Classical spins with Kitaev and pseudo-dipolar terms on the triangular lattice, with J₁, K₁ and P₂

The infinite triangular lattice consists of the integer points (x, y), with metric R² = x² + xy + y². Each site has a classical unit vector S in three dimensions, and each pair of class 1 has the energy J₁ S·S′ + K₁ S_γS′_γ and each pair of class 2 has the energy P₂(n·S)(n·S′). For the separation (x, y) from S to S′, n is the shortest integer vector along (x + y, −x, −y), and γ is the axis on which n vanishes.

class | R² | example | pairs per site
1 | 1 | (0,0) to (1,0) | 3
2 | 3 | (0,0) to (1,1) | 3

Bound the ground-state energy per site, E₀, for (J₁, K₁, P₂) = (−3, −2, 1), (1, 3, −1), (1, −4, −2) and (−3, 4, 1).

Decimal bounds are rounded outwards (lower ones down, upper ones up). Gaps come from the printed bounds.

The Luttinger–Tisza method relaxes |S| = 1 on every site to ⟨|S|²⟩ = 1 on average. The energy is then a quadratic form in Fourier modes, so E₀ ≥ min λ(k), where λ is the lowest eigenvalue of Λ = ½ Σ M e^(ik·r), summed over the separations r, with M the matrix of a bond S·MS′. Here k·r = ux + vy. The nonzero upper entries are
Λ(x,x) = J₁(cos u + cos(u−v) + cos v) + K₁ cos(u−v) + P₂(cos(2u−v) + 4cos(u+v) + cos(u−2v))
Λ(x,y) = −P₂(2cos(2u−v) + 2cos(u+v) − cos(u−2v))
Λ(x,z) = P₂(cos(2u−v) − 2cos(u+v) − 2cos(u−2v))
Λ(y,y) = J₁(cos u + cos(u−v) + cos v) + K₁ cos v + P₂(4cos(2u−v) + cos(u+v) + cos(u−2v))
Λ(y,z) = −P₂(2cos(2u−v) − cos(u+v) + 2cos(u−2v))
Λ(z,z) = J₁(cos u + cos(u−v) + cos v) + K₁ cos u + P₂(cos(2u−v) + cos(u+v) + 4cos(u−2v))

Symmetric points of the zone, with some exact eigenvalues, are:
k₁ = (0°, 0°): 3J₁ + K₁, 3J₁ + K₁ + 9P₂ (×2)
k₂ = (180°, 0°): −J₁ − K₁ − 9P₂, and two more
k₃ = (−120°, 120°): (−3J₁ − K₁)/2, (18P₂ − 3J₁ − K₁)/2 (×2)

For (−3, −2, 1), the largest singular value of M is 5 in class 1 and 6 in class 2, so term by term E₀ ≥ −3·5 − 3·6 = −33.
In floating point, λ = −11, −4, 11/2 at the symmetric points. The least found is −12.4301, at k = (102.3°, 51.1°). A grid of N steps along each reciprocal period misses at most B(2π/N)²/8, where B sums bounds on Λ's second derivatives in those phases. With B = 92, the grids N = 8, 64, 8192 (refined only where needed, in interval arithmetic) have the least λ = −12.0208, −12.4272, −12.43008, and so prove E₀ ≥ −19.2, −12.54, −12.4301, in 0.1 s. The eigenvector there is linearly polarized.
Noncoplanar spins, optimized in the 16-site cell with periods (−2,4), (3,2) (directions not listed), have energies per site, coupling by coupling, of (−3.29917, −1.22259, −6.93082) and E ≤ −11.4525. So −12.4301 ≤ E₀ ≤ −11.4525. Relative to the size of the upper bound, the gaps were 188% (terms) and 8.5% (Luttinger–Tisza).

For (1, 3, −1), the largest singular value of M is 4 in class 1 and 6 in class 2, so term by term E₀ ≥ −3·4 − 3·6 = −30.
Here λ = −3, −5.3723, −12 at the symmetric points. The least found is −12.1053, at k = (230.8°, 115.4°). With B = 84, the grids N = 8, 64, 8192 have the least λ = −10.3751, −12.0717, −12.1053, and so prove E₀ ≥ −16.9, −12.173, −12.1054. The eigenvector there is linearly polarized.
Coplanar spins with periods (1,1), (−1,2), pointing along [−1,1,0] at (0,0); [0,−1,1] at (1,0); [1,0,−1] at (0,1), have energies (−3/2, −3/2, −9) and E = −12. So −12.1054 ≤ E₀ ≤ −12. The gaps were 150% (terms) and 0.88% (Luttinger–Tisza).

For (1, −4, −2), the largest singular value of M is 3 in class 1 and 12 in class 2, so term by term E₀ ≥ −3·3 − 3·12 = −45.
Here λ = −19, −9.7446, −35/2 at the symmetric points. The least found is −19, at k₁. With B = 164, the grids N = 8, 64, 8192 each have the least λ = −19, and so prove E₀ ≥ −31.7, −19.20, −19.0001.
Parallel spins along (−1,0,1) have energies (3, −4, −18) and E = −19. So −19.0001 ≤ E₀ ≤ −19. The gaps were 137% (terms) and 0.00053% (Luttinger–Tisza, all from the grid and rounding).

For (−3, 4, 1), the largest singular value of M is 3 in class 1 and 6 in class 2, so term by term E₀ ≥ −3·3 − 3·6 = −27.
Here λ = −5, −10, 5/2 at the symmetric points. The least found is −10, at k₂. With B = 92, the grids N = 8, 64, 8192 each have the least λ = −10, and so prove E₀ ≥ −17.1, −10.12, −10.0001.
Collinear spins with periods (1,0), (−1,2), pointing along [1,−1,0] at (0,0); [−1,1,0] at (0,1), have energies (3, −4, −9) and E = −10. So −10.0001 ≤ E₀ ≤ −10. The gaps were 170% (terms) and 0.0010% (Luttinger–Tisza, all from the grid and rounding).